Proving the ground-state spin of an eight-site piece of the square lattice as the repulsion varies

The sites, with one orbital each, lie on a square grid:

 1   2   3
 4   5   6   7
     8

The nine nearest-neighbour bonds are 1–2–3, 4–5–6–7, 1–4, 2–5, 3–6 and 5–8. The Hamiltonian is H = −Σ tᵢⱼhᵢⱼ + U Σ nᵢ↑nᵢ↓, where hᵢⱼ = Σσ (c†ᵢσ cⱼσ + h.c.) hops along a bond. The hopping tᵢⱼ is −0.2 on the diagonals 1–5, 2–4, 2–6, 3–5, 3–7, 4–8 and 6–8, and 1 on the other bonds.

E(S) is the finite model's lowest energy with four electrons and total spin S. Which spin is lowest at each point of 1.5 ≤ U ≤ 6?

Lower bounds are rounded down, intervals where the spin is proved are rounded inwards, and those that contain a crossing outwards. Percentages come from the printed intervals.

The one-electron levels are −2.241, −1.226, −0.943, −0.653, 0.154, 0.683, 1.308 and 2.918, so four free electrons close a shell below a gap of 0.283. Values on a grid prove nothing in between, but each E is a minimum of functions linear in U, and so is concave. It therefore lies above the chord through any two lower bounds, between their points, and below the straight line ⟨H(U)⟩ of any one trial state, whose slope is that state's number of doubly occupied sites. The lower bounds below come from verified Cholesky factorizations (the numbers of multiplets are 336 for S = 0 and 378 for S = 1; 0.3 s in all), and the lines from the lowest state at each point, rounded upwards.

U | E(0) ≥ | line above E(0) | E(1) ≥ | line above E(1) | other spins ≥
1.5 | −6.1959 | −6.7478 + 0.368U | −6.1214 | −6.5378 + 0.2777U | −5.0634
2.5 | −5.8925 | −6.5054 + 0.2453U | −5.8852 | −6.3818 + 0.1987U | −5.0634
2.7 | −5.8455 | −6.4523 + 0.2248U | −5.8468 | −6.3481 + 0.1858U | −5.0634
3 | −5.7825 | −6.3708 + 0.1962U | −5.7938 | −6.2974 + 0.1679U | −5.0634
4 | −5.6253 | −6.1276 + 0.1256U | −5.6508 | −6.135 + 0.1211U | −5.0634
6 | −5.4411 | −5.8502 + 0.0683U | −5.4691 | −5.8733 + 0.0674U | −5.0634

The lines above E(1) from U = 3 and 4 meet at U ≈ 3.470, at a height of −5.7148. The nearest rival chord, under E(0), is at −5.7086 there and clears both ends too, so S = 1 on that whole interval. Between U = 2.5 and 2.7, the chord under E(1) minus the line −6.5054 + 0.2453U above E(0) goes from 0.00695 to −0.00371, which gives S = 0 from 2.5 up to 2.630. Between U = 6 and 4, the chord under E(0) minus the line −5.8733 + 0.0674U above E(1) goes from 0.0278 to −0.0216, which gives S = 1 from 6 down to 4.875. The points were chosen one at a time, each near the middle of a long stretch that was still open. Using every interval's chords and the lines from its two ends, they decide this much:

point added | proved | share of the range left open
1.5 and 6 | S = 0 on (1.5, 1.83); S = 1 on (5.73, 6) | 87%
4 | S = 0 on (1.5, 1.91); S = 1 on (3.77, 4.87) and (4.88, 6) | 42%
3 | S = 0 on (1.5, 1.99); S = 1 on (2.9, 4.87) and (4.88, 6) | 20%
2.5 | S = 0 on (1.5, 2.61); S = 1 on (2.79, 4.87) and (4.88, 6) | 4.2%
2.7 | S = 0 on (1.5, 2.655); S = 1 on (2.681, 4.872) and (4.875, 6) | 0.64%

The singlet and the triplet cross somewhere in 2.655 ≤ U ≤ 2.681. At U = 2.7 their lines' slopes are 0.2248 and 0.1858, so raising U favours the triplet.